Seven strictly correlated electrons in a Gaussian dot with a dome-shaped core

In the continuous plane, seven electrons have a density ρ that is the sum of a part ∝ (1 − r²/4) for r < 2, holding 1, and a part ∝ exp(−r²/9), holding 6. Pairs at distance d repel with w = 1/√(d² + 0.25). V is the least mean repulsion of any plan, a joint distribution of the 7 positions with density ρ.

Bounds on V are rounded outwards (lower ones down, upper ones up), and percentages come from the printed numbers unless stated otherwise.

A first bound uses only ∫r²ρ = 1·(4/3) + 6·9 = 166/3. As Σ_{i<j} d² = 7Σ|r_i|² − |Σr_i|², the mean d² of the 21 pairs is at most (1/3)·(166/3) ≈ 18.44, and since w is falling and convex in d², V is at least 21 times w at that d²: V ≥ 4.85.

Upper bounds. The mean number N(r) within r is 1, 2, … at r = 0.964, 1.44, 1.91, 2.50, 3.14, 4.02. Cut ρ into 1400 thin annuli of equal weight, deal them into 200 equally likely configurations, optimize each one's angles and rotate it at random. Placing electrons at N(r) = t, 1 + t, 2 + t, … for 0 < t < 1 gives V ≤ 6.3631, the zigzag t, 2 − t, 2 + t, 4 − t, 4 + t, … gives 6.3260, and annealing the deal gives 6.3165 (3 s).

Lower bounds. Suppose w ≥ g = u(r) + u(r′) + Σ_{l≤L} K_l(r, r′) cos lθ at all radii and mutual angles θ, where each kernel K_l is positive semidefinite. Summed over all pairs and self-pairs, its term is a sum of squared multipole moments, which average at least those of ρ (zero for l > 0). So V ≥ 6∫ρu + ½∬ρρK₀ − ½Σ∫ρK_l(r, r). A semidefinite program finds g in 18 radial splines, and interval arithmetic checks it everywhere, lowering it slightly where needed. Gaps to the best plan are relative to its repulsion:
L | unknowns | V ≥ | gap | time | g at r = r′ = 2.2
0 | 171 | 5.0058 | 21% | 5 s | 0.226
1 | 342 | 6.0413 | 4.4% | 8 s | 0.313 + 0.115 cos θ
2 | 513 | 6.2668 | 0.79% | 9 s | 0.358 + 0.174 cos θ + 0.042 cos 2θ
3 | 684 | 6.3032 | 0.21% | 9 s | 0.378 + 0.204 cos θ + 0.063 cos 2θ + 0.013 cos 3θ
4 | 855 | 6.3035 | 0.21% | 11 s | 0.378 + 0.203 cos θ + 0.063 cos 2θ + 0.013 cos 3θ
Terms of g under 0.0005 in size are left out.

So 6.3035 ≤ V ≤ 6.3165. What follows is uncertified. In the best plan, multipole fluctuations account for 4% of the unrounded gap (l = 0), 36% (l = 1), 3% (l = 2) and 2% (l = 3). The rest is any other l, w − g on the plan's pairs, and discretization.

The bound's derivative approximates the Kantorovich potential v = δV/δρ; a trap −v would balance the repulsion. The last three columns are averages over the best plan, for an electron at r and for the count within r:
r | N(r) | ρ | v − v(5.5) | outward force | distance to nearest neighbour | count's variance
0.42 | 0.20 | 0.36 | 1.81 | 0.24 | 1.8 | 0.16
0.73 | 0.59 | 0.34 | 1.73 | 0.35 | 1.9 | 0.24
1.1 | 1.27 | 0.30 | 1.58 | 0.46 | 1.8 | 0.20
1.4 | 1.91 | 0.25 | 1.44 | 0.51 | 1.8 | 0.31
1.7 | 2.57 | 0.20 | 1.29 | 0.52 | 1.9 | 0.35
2 | 3.15 | 0.14 | 1.14 | 0.51 | 2.0 | 0.13
2.4 | 3.84 | 0.11 | 0.943 | 0.47 | 2.3 | 0.15
2.8 | 4.49 | 0.089 | 0.764 | 0.42 | 2.5 | 0.59
3.2 | 5.08 | 0.068 | 0.605 | 0.37 | 2.7 | 0.71
3.8 | 5.79 | 0.043 | 0.401 | 0.30 | 3.1 | 0.16
4.6 | 6.43 | 0.020 | 0.185 | 0.23 | 3.6 | 0.26
5.5 | 6.79 | 0.0074 | 0 | 0.18 | 4.2 | 0.17

How closely the rounded series for g follow w at r = r′ = 2.2:
θ | w | L = 1 | L = 2 | L = 4
15° | 1.313 | 0.424 | 0.562 | 0.638
30° | 0.804 | 0.413 | 0.530 | 0.585
45° | 0.569 | 0.394 | 0.481 | 0.512
60° | 0.443 | 0.371 | 0.424 | 0.435
75° | 0.367 | 0.343 | 0.367 | 0.367
90° | 0.317 | 0.313 | 0.316 | 0.315
105° | 0.284 | 0.283 | 0.277 | 0.280
120° | 0.260 | 0.256 | 0.250 | 0.258
150° | 0.234 | 0.213 | 0.228 | 0.234
180° | 0.226 | 0.198 | 0.226 | 0.225

Each program's dual is a relaxed pair distribution. In any plan 7 + 2⟨Σ_{i<j} cos lθ⟩ is a mean square, but these distributions need to keep it nonnegative only for l ≤ L:
l | L = 1 | L = 2 | L = 4 | plan
1 | 0.5 | 0.04 | 0.1 | 0.03
2 | −29 | 2.2 | 1.8 | 2.4
3 | 24 | −15 | 2.1 | 0.5
4 | 30 | 28 | 1.7 | 5
5 | −12 | 0.4 | 25 | 19
6 | −2.9 | 15 | 0.3 | 5

Some of the plan's configurations, as radii and angles from the outermost, with their repulsion before rounding:
6.1 at 0°, 2.6 at 109°, 2.6 at 251°, 2.4 at 180°, 1.6 at 41°, 1.6 at 319°, 0.30 at 180°: repulsion 6.34
5.2 at 0°, 3.0 at 135°, 2.9 at 208°, 2.1 at 276°, 1.8 at 69°, 1.3 at 349°, 0.52 at 178°: repulsion 6.36
4.7 at 0°, 3.5 at 175°, 2.7 at 247°, 2.5 at 104°, 1.4 at 310°, 1.3 at 39°, 0.67 at 181°: repulsion 6.34
4.4 at 0°, 3.7 at 159°, 3.2 at 237°, 2.2 at 93°, 1.5 at 295°, 1.1 at 24°, 0.80 at 182°: repulsion 6.30
4.0 at 0°, 4.0 at 164°, 3.3 at 243°, 2.3 at 97°, 1.4 at 297°, 1.0 at 31°, 0.91 at 182°: repulsion 6.29